Which of P, Q, G, T1 and T2 are needed: 9 electrons in 6 orbitals of Cl···F···NH₂ with F 2.00 Å from Cl and 1.69 Å from N

The reacting complex Cl···F···NH₂, with F 2.00 Å from Cl and 1.69 Å from N, in a straight line. Its heavy atoms lie in the xy plane. We keep 9 electrons in 6 localized ROHF/def2-SVP orbitals of the doublet, and freeze the other 26. Filled in the mean field: 1 = s(Cl), 2 = σ(F–N), 3 = pz(Cl), 4 = p(Cl). Half filled: 5 = p′(Cl). Empty: 6 = σ*(F–N).

H = Σ h_pq E_pq + ½ Σ (pq|rs)(E_pq E_rs − δ_qr E_ps), where E_pq = a_p†a_q + b_p†b_q, and a and b annihilate up and down electrons. Our bounds are for this finite model, defined by these rounded integrals, with h_pq = h_qp, (pq|rs) = (qp|rs) = (rs|pq) and all others zero. Repulsion integrals under 2 were replaced by their mean field. All energies are in millihartree.
h11 = −4408, h22 = −3020, h33 = −3733, h44 = −3733, h55 = −3641, h66 = −2170, h12 = 122, h15 = −87, h16 = −112, h24 = −1, h25 = 348, h26 = −377, h56 = −344
(11|11) = 581, (11|22) = 237, (11|33) = 533, (11|44) = 533, (11|55) = 509, (11|66) = 197, (22|22) = 666, (22|33) = 229, (22|44) = 229, (22|55) = 278, (22|66) = 574, (33|33) = 535, (33|44) = 475, (33|55) = 456, (33|66) = 191, (44|44) = 535, (44|55) = 456, (44|66) = 191, (55|55) = 491, (55|66) = 243, (66|66) = 633
(12|12) = 6, (13|13) = 117, (14|14) = 117, (15|15) = 107, (16|16) = 6, (23|23) = 2, (24|24) = 2, (25|25) = 34, (26|26) = 191, (34|34) = 30, (35|35) = 29, (36|36) = 2, (45|45) = 29, (46|46) = 2, (56|56) = 41
(11|12) = −10, (11|15) = −8, (11|16) = 20, (11|25) = −71, (11|26) = 31, (11|56) = 75, (22|15) = 51, (22|16) = 3, (22|25) = 61, (22|26) = 141, (22|56) = −23, (33|12) = −10, (33|15) = 3, (33|16) = 20, (33|25) = −61, (33|26) = 31, (33|56) = 65, (44|12) = −10, (44|15) = 3, (44|16) = 20, (44|25) = −61, (44|26) = 31, (44|56) = 65, (55|12) = −12, (55|16) = 15, (55|25) = −58, (55|26) = 32, (55|56) = 62, (66|12) = 8, (66|15) = 38, (66|16) = −9, (66|25) = 79, (66|26) = −2, (66|56) = −73
(12|15) = −22, (12|16) = −5, (12|25) = 7, (12|26) = −6, (12|56) = −6, (13|23) = −2, (13|35) = 5, (13|36) = 7, (14|24) = −2, (14|45) = 5, (14|46) = 7, (15|16) = 19, (15|25) = −2, (15|26) = 13, (16|25) = −7, (16|26) = 11, (16|56) = 8, (23|35) = −6, (24|45) = −6, (25|26) = −10, (25|56) = −29, (26|56) = 52, (35|36) = 6, (45|46) = 6

We want the energy E of the lowest doublet to within 0.2. In which order should the standard conditions be added, and which make others redundant? The variational 2-RDM (two-electron reduced density matrix) lower bound, or bootstrap, is a semidefinite program. Its unknowns are the one- and two-body moments (expectation values), and it minimizes ⟨H⟩ under conditions that the true state meets. The moments that it finds, the minimizer, need not be those of any state. They can be taken real, and averaged over spin rotations and the changes of orbitals' signs that leave H unchanged. For an open shell, averaging over rotations makes the program smaller but the bound weaker. They obey the sum rules ⟨N⟩ = 9, ⟨E_pq N⟩ = 9⟨E_pq⟩ and ⟨S²⟩ = ¾. The usual conditions are ⟨O†O⟩ ≥ 0 for every O that removes two electrons (the P condition), adds two (Q) or moves one (G), and each splits into a singlet and a triplet block by the spin of O. We start with G alone. We leave aside doublet T2, which is by far the largest block. At each step we try several further conditions, and keep the cheapest that meets the target, or else the cheapest that gains at least half as much as the best.

For orbital 1, say, α1 = a1†a1, β1 = b1†b1, α1′ = 1 − α1, n1 = E11, m1 = 2 − n1, q1 = n1 − 1, S1 is its spin, and z1, s1 and d1 project on zero, single and double occupation. A configuration lists the number of electrons in each orbital. The upper bound comes from a trial state, here the lowest doublet eigenvector, at −19561.052. Its main configurations, with their weights rounded down, are 222210 94.5%, 202212 3.2%, 212211 1.4%, 212202 0.44%, 222201 0.24%, 112212 0.05%. Numbers are computed in floating point unless they are called proved. Proved bounds are rounded outwards. Unproved energies and gains can be off by 1 in their last digit, as we round them so that they add up. Working uses the printed numbers, an expectation value given without working uses the unrounded moments, and a 0 may be a small number rounded.

Step 1. G alone gives −19616.511, which leaves a gap of 55.459. We show a few of the moments, rounded, in units of 10⁻³. We mostly pick ones that differ a lot from the trial state's, or that a test below depends on.
moment | meaning | trial state | minimizer
q5 | excess electrons in p′(Cl) | −6 | 422
s5 | p′(Cl) singly occupied | 992 | 679
z3 | pz(Cl) empty | 0 | −85
m2n6 | holes in σ(F–N) times electrons in σ*(F–N) | 154 | 202
E52 | an electron from σ(F–N) to p′(Cl) | −14 | −90
E53² | a pair from pz(Cl) to p′(Cl) | −1 | −284
E54² | a pair from p(Cl) to p′(Cl) | −1 | −284
Against the trial state, the minimizer changes the terms of H that move no electrons by +52.56. Among the others, it saves most on moving an electron from σ(F–N) to p′(Cl) (−19.46), then a pair from s(Cl) to p′(Cl) (−15.98), then a pair from p′(Cl) to σ*(F–N) (−10.94).

To find the numbered tests, we scan thousands of simple inequalities at the minimizer, and pick a few that it breaks, favouring short ones with a large estimated gain.

(1) An odd number of electrons in σ(F–N) and σ*(F–N) leaves a net spin. With Y = m2 − 2 m3 − n6 + 1 and T = S2 + S6, Y + 2Tz is odd, so its square is at least 1, and averaging over rotations gives 3Y² + 4T² ≥ 3.
⟨Y²⟩ = ⟨1 + 3 m2 − n6 + 2 z2 + 8 z3 + 2 d6 − 4 m2m3 − 2 m2n6 + 4 m3n6⟩ = 1000 + 3(112) − 166 + 2(32) + 8(−85) + 2(57) − 4(24) − 2(202) + 4(28) = 280
⟨T²⟩ = ⟨¾ s2 + ¾ s6 + 2 S2·S6⟩ = ¾(48) + ¾(52) + 2(−1) = 73
⟨3Y² + 4T² − 3⟩ = 3(280) + 4(73) − 3000 = −1868, which is impossible. The trial state gives 94.

(2) This tests the amplitude for moving a pair from pz(Cl) to p′(Cl) with the Q operators u = a3†b3†, v = a4†b4† and w = a5†b5†.
⟨u†u⟩ = ⟨α3′β3′⟩ = −85, which is already impossible
⟨v†v⟩ = ⟨α4′β4′⟩ = −85, which is already impossible
⟨w†w⟩ = ⟨α5′β5′⟩ = ⟨1 − α5 − β5 + α5β5⟩ = 1000 − 711 − 711 + 372 = −50, which is already impossible
⟨u†v⟩ = ⟨a4†b4†b3a3⟩ = −99
⟨u†w⟩ = ⟨a5†b5†b3a3⟩ = −142
⟨v†w⟩ = ⟨a5†b5†b4a4⟩ = −142
For O = u + v + w, ⟨O†O⟩ = −85 + (−85) + (−50) + 2(−99) + 2(−142) + 2(−142) = −986, which is impossible. The trial state gives 5.2.

Erdahl's T1 condition is ⟨O†O + OO†⟩ ≥ 0 for any sum O of products of three annihilators. The three-body terms cancel. T2 is like T1, but for products of a creator followed by two annihilators. Doublet or quartet limits O to that spin.
A condition's cost is its number of Lagrange multipliers: one for an equation or inequality, and r(r + 1)/2 for each spin block with r rows, which makes 2034 for P, Q and G. Its least eigenvalue is that of its matrix at the current minimizer, in the moments' units, with a row for each distinct product of operators. Its gain is the rise in the bound when we add it and solve again.
condition | cost | least eigenvalue | gain
singlet P | 231 | −63 | 5.051
triplet P | 120 | 7.7 | 0.000
singlet Q | 231 | −384 | 49.225
triplet Q | 120 | −18 | 5.269
doublet T1 | 2485 | −329 | 33.530
quartet T1 | 210 | −30 | 3.121
quartet T2 | 4095 | −123 | 25.604
We keep singlet Q, and the gap falls to 6.234.

Step 2. The unit is now 10⁻⁴.
moment | meaning | trial state | minimizer
n6 | electrons in σ*(F–N) | 922 | 1218
q5 | excess electrons in p′(Cl) | −62 | −212
z2 | σ(F–N) empty | 324 | 377
S2·S5 | spin correlation of σ(F–N) and p′(Cl) | −108 | −267
E65² | a pair from p′(Cl) to σ*(F–N) | −12 | −1442

T2′ extends T2 by letting each of its two squares add its own single annihilators, on any of the same orbitals, to O.
(3) This tests the amplitude for moving a pair from p′(Cl) to σ*(F–N) with the T2′ operators u = b6†a5b5, v = α5′a6 and w = β5a6, writing (u,v) for ⟨u†v + vu†⟩.
(u,u) = ⟨α5β5β6′ + α5′β5′β6⟩ = ⟨β6 + α5β5 − α5β6 − β5β6⟩ = 609 + (−12) − 294 − 293 = 10
(v,v) = ⟨α5′α6 + α5′α6′⟩ = ⟨1 − α5⟩ = 10000 − 4894 = 5106
(w,w) = ⟨β5α6 + β5α6′⟩ = ⟨β5⟩ = 4894
(u,v) = ⟨−a6†b6†b5a5⟩ = 721
(u,w) = ⟨a6†b6†b5a5⟩ = −721
(v,w) = ⟨β5 − α5β5⟩ = 4894 − (−12) = 4906
For O = u − v + w, (O,O) = 10 + 5106 + 4894 − 2(721) + 2(−721) − 2(4906) = −2686, which is impossible. The trial state gives 115.

(4) W = 2 S2·S5 − S2·S4 vanishes unless σ(F–N) has an unpaired electron. If only orbital 5 has one too, W ≥ −3/2, and if only 4 has, W ≥ −¼. If both have, W is ¼ in the quartet and −¼ ± ½√7 in the doublets. So, rounding down, W ≥ −(13/8) s2.
⟨(13/8) s2 + 2 S2·S5 − S2·S4⟩ = (13/8)(152) + 2(−267) − 6 = −293, which is impossible. The trial state gives 104.

condition | cost | least eigenvalue | gain
singlet P | 231 | −748 | 3.934
triplet P | 120 | 88 | 0.000
triplet Q | 120 | −16 | 0.486
doublet T1 | 2485 | −818 | 5.539
quartet T1 | 210 | −14 | 0.125
quartet T2 | 4095 | −158 | 2.590
We keep singlet P, and the gap falls to 2.300.

Step 3.
moment | meaning | trial state | minimizer
m4 | holes in p(Cl) | 2 | 63
q5 | excess electrons in p′(Cl) | −62 | 19
m2n6 | holes in σ(F–N) times electrons in σ*(F–N) | 1540 | 1687
m3m4 | holes in pz(Cl) times holes in p(Cl) | 0 | −56
E62² | a pair from σ(F–N) to σ*(F–N) | −3492 | −3628

(5) This tests the amplitude for moving an electron from σ(F–N) to σ*(F–N) with the T1 operators u = a2b5a6, v = a2a6b6 and w = a2b2a5.
(u,u) = ⟨α2β5α6 + α2′β5′α6′⟩ = ⟨α2′ − α2′β5 − α2′α6 + β5α6⟩ = 443 − 208 − 427 + 260 = 68
(v,v) = ⟨α2α6β6 + α2′α6′β6′⟩ = ⟨α2′ − α2′α6 − α2′β6 + α6β6⟩ = 443 − 427 − 417 + 423 = 22
(w,w) = ⟨α2β2α5 + α2′β2′α5′⟩ = ⟨α5 + α2′β2′ − α2′α5 − β2′α5⟩ = 5009 + 370 − 270 − 208 = 4901
(u,v) = ⟨b6†b5α2′ − b6†b5α6⟩ = −5 − 7 = −12
(u,w) = ⟨a6†b5†b2a5⟩ = 573
(v,w) = ⟨−a6†b6†b2a5⟩ = 309
For O = 6u + 6v − w, (O,O) = 36(68) + 36(22) + 4901 + 72(−12) − 12(573) − 12(309) = −3307, which is impossible. The trial state gives 1008.

(6) This tests the spins and occupations of pz(Cl) and p(Cl) with the Q operators u = a3†b4† and v = b3†a4†.
⟨u†u⟩ = ⟨α3′β4′⟩ = −9, which is already impossible
⟨v†v⟩ = ⟨β3′α4′⟩ = −9, which is already impossible
⟨u†v⟩ = ⟨−a3†b4†b3a4⟩ = −9
For O = u + v, ⟨O†O⟩ = −9 + (−9) + 2(−9) = −36, which is impossible. The trial state gives 0.

condition | cost | least eigenvalue | gain
triplet P | 120 | 41 | 0.000
triplet Q | 120 | −19 | 0.417
doublet T1 | 2485 | −83 | 1.605
quartet T1 | 210 | −15 | 0.037
quartet T2 | 4095 | −62 | 0.928
We keep doublet T1, and the gap falls to 0.695.

Step 4.
moment | meaning | trial state | minimizer
q5 | excess electrons in p′(Cl) | −62 | 9
s5 | p′(Cl) singly occupied | 9923 | 9850
m1q5 | holes in s(Cl) times excess electrons in p′(Cl) | 4 | 12
m2q5 | holes in σ(F–N) times excess electrons in p′(Cl) | −38 | 30
E62 | an electron from σ(F–N) to σ*(F–N) | −629 | −626
Against the trial state, the minimizer changes the terms of H that move no electrons by +1.78. Among the others, it saves most on moving an electron from σ(F–N) to σ*(F–N) (−0.73), then an electron from σ(F–N) to p′(Cl) (−0.65), then a pair from σ(F–N) to σ*(F–N) (−0.43).

(7) This tests the amplitude for moving an electron from p′(Cl) to σ*(F–N) with the Q operators u = b1†b5† and v = b1†b6†.
⟨u†u⟩ = ⟨β1′β5′⟩ = ⟨β1′ − β1′β5⟩ = 6 − 7 = −1, which is already impossible
⟨v†v⟩ = ⟨β1′β6′⟩ = ⟨β1′ − β1′β6⟩ = 6 − 7 = −1, which is already impossible
⟨u†v⟩ = ⟨−b6†b5β1′⟩ = −2
For O = u + v, ⟨O†O⟩ = −1 + (−1) + 2(−2) = −6, which is impossible. The trial state gives 1.8.

(8) This tests the amplitude for moving an electron from s(Cl) to σ(F–N) with the T1 operators u = a2a5a6 and v = a1a5a6.
(u,u) = ⟨α2α5α6 + α2′α5′α6′⟩ = ⟨α2′ − α2′α5 − α2′α6 + α5α6⟩ = 426 − 264 − 392 + 226 = −4, which is already impossible
(v,v) = ⟨α1α5α6 + α1′α5′α6′⟩ = ⟨α1′ − α1′α5 − α1′α6 + α5α6⟩ = 6 − 7 − 7 + 226 = 218
(u,v) = ⟨−a2†a1 + a2†a1α5 + a2†a1α6⟩ = −(−37) + (−27) + (−35) = −25
For O = 8u + v, (O,O) = 64(−4) + 218 + 16(−25) = −438, which is impossible. The trial state gives 107.

condition | cost | least eigenvalue | gain
triplet P | 120 | 30 | 0.000
triplet Q | 120 | −3.4 | 0.151
quartet T1 | 210 | −6.6 | 0.105
quartet T2 | 4095 | −23 | 0.555
The last addition has raised the gain of quartet T1 from 0.037 to 0.105. We keep quartet T2, and the gap falls to 0.140.

That meets the target. Have later blocks made earlier ones redundant? We try without each, as long as one of P, Q and G stays whole to keep the moments bounded.
without | cost saved | gap
singlet Q | 231 | 13.769
singlet P | 231 | 0.140
doublet T1 | 2485 | 1.372
quartet T2 | 4095 | 0.695
We drop singlet P, the most costly that the target can spare.

without | cost saved | gap
singlet Q | 231 | 14.065
doublet T1 | 2485 | 3.644
quartet T2 | 4095 | 0.695
The target needs each of these.

We are left with singlet G, triplet G, singlet Q, doublet T1 and quartet T2, which cost 8143 and leave 0.140. For comparison, P, Q and G leave 1.883, and all nine blocks leave 0.089. Adding all of T2′ to those, at a cost of 30201, would leave 0.000.

For the member of the multiplet with Sz = S, which S₊ annihilates, instead of the average over rotations, P, Q and G alone would cost 5772 and leave an energy gap of 0.003.

For the conditions that we kept, the Lagrange multipliers write H as a constant plus terms with nonnegative expectation values (a sum-of-squares certificate, too long to print). Rounding them and the trial state, checking in exact arithmetic and rounding the result outwards proves −19561.193 ≤ E ≤ −19561.052.
Evaluating the certificate in the trial state shows where the remaining gap is, rounded so as to add up: 0.059 in singlet G, 0.002 in triplet G, 0.028 in singlet Q, 0.039 in doublet T1 and 0.012 in quartet T2.